An off-centre donor in a parabolic well

The confinement has ω_z = 0.1. In effective atomic units and without spin, H = ½p² + 0.005(z − 1)² − 1/r. Enclose E, the lowest level with L_z = m = 0, in the 3D continuum.

Bounds, including intermediate ones, are rounded outwards (lower ones down, upper ones up), and each ε up to which W ≥ 0 is proved is rounded down. Gaps and percentages come from the printed numbers.

Expanded, H = H₀ − 1/r with H₀ = ½p² + 0.005z² − 0.01z + 0.005. Its spectrum in the sector starts at E₀ = 0.5·0.1 = 0.05.

Dropping the harmonic terms leaves the Coulomb level n = 1, so E ≥ −1/2. Giving 0.4985p² to the attraction puts its level n = 1 at −0.5/0.997. Then H₀ − 0.4985p² starts at 0.05·√0.003 ≥ 0.0027. Together, E ≥ −0.4989. From above, the trial function e^(−λr) with nℓ = 1s has ⟨H⟩ = 0.5λ² − λ + 0.005 + 0.005/λ², and λ = 1 gives E ≤ −0.49.

To prove E ≥ ε, show that H − ε has no negative eigenvalue. For a share t of the kinetic energy, write H − ε = [t(p² + λ²)/2 − 1/r] + W. The bracket is diagonal in the Sturmians, which are Coulomb functions with the common exponent λ and ⟨1/r⟩ = 1. Its entries are tλn − 1, with n = radial nodes + ℓ + 1, so only the first few are negative. If W ≥ 0, then W ≥ WP(PWP)⁻¹PW for any projector P (Aronszajn), and with P on a few Sturmians that leaves a finite matrix. For one function φ, with w = ⟨s, Wφ⟩ on each Sturmian s, the determinant changes sign, so that one negative eigenvalue is lifted, if ⟨φ, Wφ⟩ + Σw²/(tλn − 1) < 0. Sturmians left out of a table have w = 0.

Take t = 0.99, λ = 1 and ε = −0.4905. Then H₀ − 0.495p² starts at 0.05·√0.01 ≥ 0.0050000. That is at least ε + tλ²/2 = 0.0045, so W ≥ 0. For the single Sturmian φ with nℓ = 1s,
  Wφ = [0.01/r − 0.0045 + 0.005z² − 0.01z]φ.
The table has each operator's element between s and φ at λ = 1. By scaling, w is their sum with the weights −0.0045, 0.005 and −0.01, plus 0.01 for s = φ.
s (nℓ) | overlap | z² | z | w | tλn − 1 | w²/(tλn − 1)
1s | 1 | 1 | 0 | 0.010500 | −0.01 | −0.011025
2s | −√2/2 | −3√2/2 | 0 | −0.0074246 | 0.98 | 5.62e-5
2p | 0 | 0 | √2 | −0.014142 | 0.98 | 2.0408e-4
3s | 0 | √3 | 0 | 0.0086603 | 1.97 | 3.81e-5
3p | 0 | 0 | −√2/2 | 0.0070711 | 1.97 | 2.54e-5
3d | 0 | √6 | 0 | 0.012247 | 1.97 | 7.61e-5
4s | 0 | −1/2 | 0 | −0.0025000 | 2.96 | 2.11e-6
4d | 0 | −1 | 0 | −0.0050000 | 2.96 | 8.45e-6
The last column and ⟨φ, Wφ⟩ = 0.010500 add up to −1.1e-4 < 0. That lifts the bracket's only negative entry, so E ≥ −0.4905.

Now P takes all Sturmians with n ≤ N. The upper bound is Rayleigh–Ritz's in the same shells, with its own λ, and both are checked in interval arithmetic.
N | functions | λ | t | lower | upper | gap/binding | seconds, given λ
1 | 1 | 1 | 0.99 | −0.490394 | −0.49000 | 7.3e-4 | 0.02
2 | 3 | 1 | 0.99 | −0.4903586 | −0.490274 | 1.6e-4 | 0.03
3 | 6 | 1 | 0.99 | −0.49035009 | −0.4903462 | 7.2e-6 | 0.02
5 | 15 | 1 | 0.99 | −0.490349867 | −0.490349843 | 4.4e-8 | 0.03
The binding energy obeys 0.540349843 ≤ E₀ − E ≤ 0.540349867, and relative gaps use its lower end. The earlier lower bounds fall short of the best upper one by 1.8% (free atom), 1.6% (shared kinetic energy) and 0.028% (one-function projection). For a host like InP (mass 0.08, permittivity 12.5) the energy unit is 13.9 meV, so this level lies about 7.51 meV below E₀.

Perturbation theory from −1/2 adds 0.01 at first order, and −8.958e-5 (ℓ = 0), −0.000225 (ℓ = 1) and −8.333e-5 (ℓ = 2) at second order. Its total, −0.4903979, is below the best lower bound by 0.0089% of the binding energy.

At N = 2 and λ = 1, a small t leaves more Sturmians with tλn < 1, and a large t makes W ≥ 0 fail sooner:
t | 1/(tλ) | W ≥ 0 is proved up to ε = | lower
0.1 | 10.0 | −0.0026 | none found
0.2 | 5.00 | −0.0553 | none found
0.5 | 2.00 | −0.2147 | −0.49074
0.99 | 1.01 | −0.4900 | −0.4903586
0.994 | 1.01 | −0.49313 | −0.49313

The best Ritz function's moments (uncertified), with the first trial's in brackets, are ⟨1/r⟩ ≈ 1.01 (1.00), ⟨x² + y²⟩ ≈ 1.97 (2.00), ⟨z²⟩ ≈ 0.946 (1.00) and ⟨z⟩ ≈ 0.0393 (0). The weights of ℓ = 0 and 1 are 0.9995 and 4.3e-4.

Other levels, bounded the same way:
sector | level | lower | upper | level − E ≥ | ≤
m = 1 | 1 | −0.10152 | −0.10151 | 0.38882 | 0.38884
m = 2 | 1 | −0.02006 | −0.02005 | 0.47028 | 0.47030

Varying a factor on the confining frequencies:
factor | E₀ | binding at least | at most
0.3 | 0.015 | 0.51410 | 0.51411
0.7 | 0.035 | 0.53018 | 0.53019
1 | 0.05 | 0.54034 | 0.54035
1.4 | 0.07 | 0.55160 | 0.55163